The anatomy of a DQG certificate for triplet CrO₂, (12e, 10o)

The model geometry, chosen for the triplet, is C2v, with these bond lengths in Å: each Cr–O 1.58. Angle: O1–Cr–O2 121°. H is the Coulomb Hamiltonian of 12 electrons in the 10 natural orbitals of a ³B₁ CASSCF/cc-pVDZ solution, with 14 inner orbitals (7 a₁, 2 b₁, 5 b₂) kept full. This finite model is defined by its integrals in double precision, and its lower bounds say nothing about the continuum.

Orbitals (C2v labels; main atomic weights):
1 (a₁): π(Cr–O); O 2p 84%, Cr 3d 14%
2 (b₁): nonbonding; O 2p 89%, Cr 3d 9%
3 (a₂): π(Cr–O); O 2p 62%, Cr 3d 38%
4 (b₂): σ(Cr–O); O 2p 65%, Cr 3d 35%
5 (a₁): σ(Cr–O); O 2p 76%, Cr 3d 23%
6 (b₁), 7 (a₁): Cr 3d
8 (a₂): π*(Cr–O); Cr 3d 62%, O 2p 38%
9 (b₂): σ*(Cr–O); Cr 3d 56%, O 2p 38%
10 (a₁): σ*(Cr–O); Cr 3d 63%, O 2p 29%

The determinant Φ with occupations |2222211000⟩ and unpaired spins up lies at −1192.8616 hartree. E is H's lowest triplet eigenvalue, in millihartree (mEh) from there, and −E will be called the correlation energy. Which spin and symmetry blocks of the D, Q and G conditions carry the lower bound, and which squares hold its slack?

Energy bounds are rounded outwards (lower ones down, upper ones up). The gaps and percentages that follow come from the printed numbers, except the channels' shares in Φ and Ψ, which are rounded to add up to 100%.

⟨H⟩ is linear in the one- and two-electron density matrices (the moments), so its minimum under conditions that every state obeys is a lower bound, here certified in interval arithmetic. The minimizing moments are called the optimum. With annihilators a, occupations n = a†a and their total N, ⟨B†B⟩ ≥ 0 for any linear combination B of monomials aa (D), a†a† (Q) or a†a (G). The moments are averaged over the triplet (Φ's and Ψ's below, too), and obey the sum rules ⟨S²⟩ = 2 and ⟨X(N − 12)⟩ = 0 for X = 1 or a†a. So the 12 electrons form 20 singlet and 46 triplet pairs, and the 8 holes 9 and 19. The singlet operators are P(p,q) = (a_p↑a_q↓ + a_q↑a_p↓)/√2, P(p,p) = a_p↑a_p↓ and C(p,q) = (a†_p↑a_q↑ + a†_p↓a_q↓)/√2, and the triplets are represented by R(p,q) = a_p↑a_q↑ and M(p,q) = a†_p↑a_q↓. Each condition thus splits into a singlet and a triplet channel, which are matrices with a row for each operator.

Full CI (5,220 ³B₁ functions) gives a state Ψ with the leading weights |2222211000⟩ 0.800, |2122111110⟩ 0.016, |2221111011⟩ 0.016, |2211211110⟩ 0.015, |2212111101⟩ 0.014, |2202211200⟩ 0.010 and occupations 1.978, 1.931, 1.908, 1.894, 1.894, 1.007, 1.004, 0.153, 0.135, 0.096. Ψ proves E ≤ −235.3 and is numerically exact, so a lower bound's gap to that is its own slack. DQG gives E ≥ −275.4 in 0.5 s, a gap of 40.1 mEh, or 17% of the correlation energy.

The multipliers found write H − L = Σ w B†B, with L the bound and w ≥ 0 in mEh, up to the sum rules and the spin average. So in Φ the squares add up to −L = 275.4 mEh. These are the largest, with the leading terms of each normalized B (all such details are uncertified).
block | terms of B that annihilate Φ | its other terms | w | ⟨B†B⟩ in Φ | product
G singlet A₁ | 0.43 C(4,9) − 0.39 C(3,8) + 0.38 C(5,10) + … | 0.32 C(7,7) + 0.32 C(6,6) − 0.18 C(8,3) + 0.17 C(9,4) + 0.14 C(10,5) + … | 1501 | 0.099 | 149
G singlet B₂ | 0.42 C(5,9) − 0.38 C(2,8) + 0.34 C(4,10) + … | −0.15 C(8,2) + 0.12 C(9,5) + 0.10 C(10,4) − 0.07 C(9,1) − 0.06 C(8,6) + … | 1046 | 0.054 | 56.5
G triplet A₁ | 0.52 M(4,9) + 0.48 M(5,10) + 0.43 M(1,10) + … | −0.10 M(7,7) − 0.10 M(6,6) − 0.09 M(9,4) − 0.09 M(10,5) + 0.06 M(8,3) + … | 334 | 0.035 | 11.7
Q singlet A₁ | 0.67 P†(2,2) + 0.48 P†(3,3) + 0.28 P†(3,8) + … | 0.15 P†(8,8) + 0.07 P†(9,9) + 0.05 P†(10,10) + … | 265 | 0.030 | 7.95
That is 82% of the sum.

In Ψ they add up to the gap, and the bound would be exact if every B annihilated Ψ. These are the largest there.
block | terms of B that annihilate Φ | its other terms | w | ⟨B†B⟩ in Ψ | product
G singlet A₁ | 0.43 C(4,9) − 0.39 C(3,8) + 0.38 C(5,10) + … | 0.32 C(7,7) + 0.32 C(6,6) − 0.18 C(8,3) + 0.17 C(9,4) + 0.14 C(10,5) + … | 1501 | 0.0034 | 5.10
G singlet B₂ | 0.42 C(5,9) − 0.38 C(2,8) + 0.34 C(4,10) + … | −0.15 C(8,2) + 0.12 C(9,5) + 0.10 C(10,4) − 0.07 C(9,1) − 0.06 C(8,6) + … | 1046 | 0.0034 | 3.56
G singlet B₂ | 0.47 C(7,9) + 0.41 C(6,8) − 0.38 C(2,8) + … | −0.12 C(6,3) + 0.11 C(7,4) + 0.10 C(8,6) + 0.08 C(9,7) + 0.08 C(10,4) + … | 111 | 0.019 | 2.11
G singlet B₁ | 0.57 C(3,9) + 0.54 C(6,10) − 0.45 C(4,8) + … | 0.14 C(6,5) + 0.12 C(10,6) − 0.04 C(10,2) + 0.03 C(6,1) − 0.03 C(8,4) + … | 115 | 0.016 | 1.84
That is 31% of the sum.

Each channel's share of those two sums, over all its squares before rounding, and the bound without it:
channel | rows | in Φ | in Ψ | E ≥ without it | factor on the gap
D singlet | 55 | 1% | 3% | −284.1 | ×1.22
D triplet | 45 | < 1% | < 1% | −275.5 | ×1.00
Q singlet | 55 | 7% | 5% | −296.4 | ×1.52
Q triplet | 45 | 3% | 13% | −290.4 | ×1.37
G singlet | 100 | 82% | 68% | −1575 | ×33.4
G triplet | 100 | 7% | 11% | −289.7 | ×1.36

Without the G singlet, the optimum violates G, for example on orbitals 6, 7 [Cr 3d], 8 [π*(Cr–O)] and 9 [σ*(Cr–O)]. Take B₁ = a†₆↑a₈↑ and B₂ = a†₇↑a₉↑.
rounded mean of | Ψ | optimum
B₁†B₁ = (1−n₆↑)n₈↑ = n₈↑ − n₆↑n₈↑ | 0.037 | 0.048
B₂†B₂ = (1−n₇↑)n₉↑ = n₉↑ − n₇↑n₉↑ | 0.033 | 0.027
B₁†B₂ = a†₈↑a₆↑a†₇↑a₉↑ = −a†₇↑a†₈↑a₉↑a₆↑ | 0.001 | −0.130
In the last column the cross term's size exceeds the Cauchy–Schwarz limit √(0.048×0.027) = 0.036. For B = B₁ + B₂, ⟨B†B⟩ = 0.048 + 0.027 − 2×0.130 = −0.185, against 0.072 in Ψ.

Without the Q singlet, the optimum violates Q, for example on orbitals 5 [σ(Cr–O)] and 7 [Cr 3d]. Take B₁ = a†₇↑a†₇↓ and B₂ = a†₅↑a†₅↓.
rounded mean of | Ψ | optimum
B₁†B₁ = (1−n₇↑)(1−n₇↓) = 1 − n₇↑ − n₇↓ + n₇↑n₇↓ | 0.006 | 0.008
B₂†B₂ = (1−n₅↑)(1−n₅↓) = 1 − n₅↑ − n₅↓ + n₅↑n₅↓ | 0.014 | 0.003
B₁†B₂ = a₇↓a₇↑a†₅↑a†₅↓ = a†₅↑a†₅↓a₇↓a₇↑ | −0.001 | −0.032
In the last column the cross term's size exceeds the Cauchy–Schwarz limit √(0.008×0.003) = 0.005. For B = B₁ + B₂, ⟨B†B⟩ = 0.008 + 0.003 − 2×0.032 = −0.053, against 0.018 in Ψ.

Without the Q triplet, the optimum violates Q, for example on orbitals 3 [π(Cr–O)] and 8 [π*(Cr–O)]. For B = a†₃↑a†₈↑, B†B = (1−n₃↑)(1−n₈↑) = 1 − n₃↑ − n₈↑ + n₃↑n₈↑ has the mean 0.006 in Ψ, but −0.011 in that optimum.

Without the G triplet, the optimum violates G, for example on orbitals 4, 5 [σ(Cr–O)] and 9, 10 [σ*(Cr–O)]. Take B₁ = a†₄↑a₅↓, B₂ = a†₅↑a₄↓ and B₃ = a†₉↑a₁₀↓.
rounded mean of | Ψ | optimum
B₁†B₁ = (1−n₄↑)n₅↓ = n₅↓ − n₄↑n₅↓ | 0.040 | 0.034
B₂†B₂ = n₄↓(1−n₅↑) = n₄↓ − n₄↓n₅↑ | 0.040 | 0.034
B₃†B₃ = (1−n₉↑)n₁₀↓ = n₁₀↓ − n₉↑n₁₀↓ | 0.034 | 0.027
B₁†B₂ = a†₅↓a₄↑a†₅↑a₄↓ = −a†₅↑a†₅↓a₄↓a₄↑ | −0.011 | −0.019
B₁†B₃ = a†₅↓a₄↑a†₉↑a₁₀↓ = a†₅↓a†₉↑a₁₀↓a₄↑ | −0.012 | −0.025
B₂†B₃ = a†₄↓a₅↑a†₉↑a₁₀↓ = a†₄↓a†₉↑a₁₀↓a₅↑ | −0.008 | −0.019
For B = B₁ + B₂ + B₃, the last column gives ⟨B†B⟩ = 0.034 + 0.034 + 0.027 − 2×0.019 − 2×0.025 − 2×0.019 = −0.031, against 0.052 in Ψ.

Without the D singlet, the optimum violates D, for example on orbitals 7 [Cr 3d] and 10 [σ*(Cr–O)]. Take B₁ = a₇↓a₇↑ and B₂ = a₁₀↓a₁₀↑.
rounded mean of | Ψ | optimum
B₁†B₁ = n₇↑n₇↓ | 0.010 | 0.004
B₂†B₂ = n₁₀↑n₁₀↓ | 0.012 | 0.003
B₁†B₂ = a†₇↑a†₇↓a₁₀↓a₁₀↑ | 0.000 | −0.083
In the last column the cross term's size exceeds the Cauchy–Schwarz limit √(0.004×0.003) = 0.003. For B = B₁ + B₂, ⟨B†B⟩ = 0.004 + 0.003 − 2×0.083 = −0.159, against 0.022 in Ψ.

Dropping a single symmetry block of G gives these lower bounds, and factors on the gap.
symmetry | rows | singlet | triplet
A₁ | 28 | −1523 (×32.1) | −287.3 (×1.30)
A₂ | 24 | −292.7 (×1.43) | −276.1 (×1.02)
B₁ | 24 | −289.4 (×1.35) | −275.9 (×1.01)
B₂ | 24 | −519 (×7.07) | −279.6 (×1.10)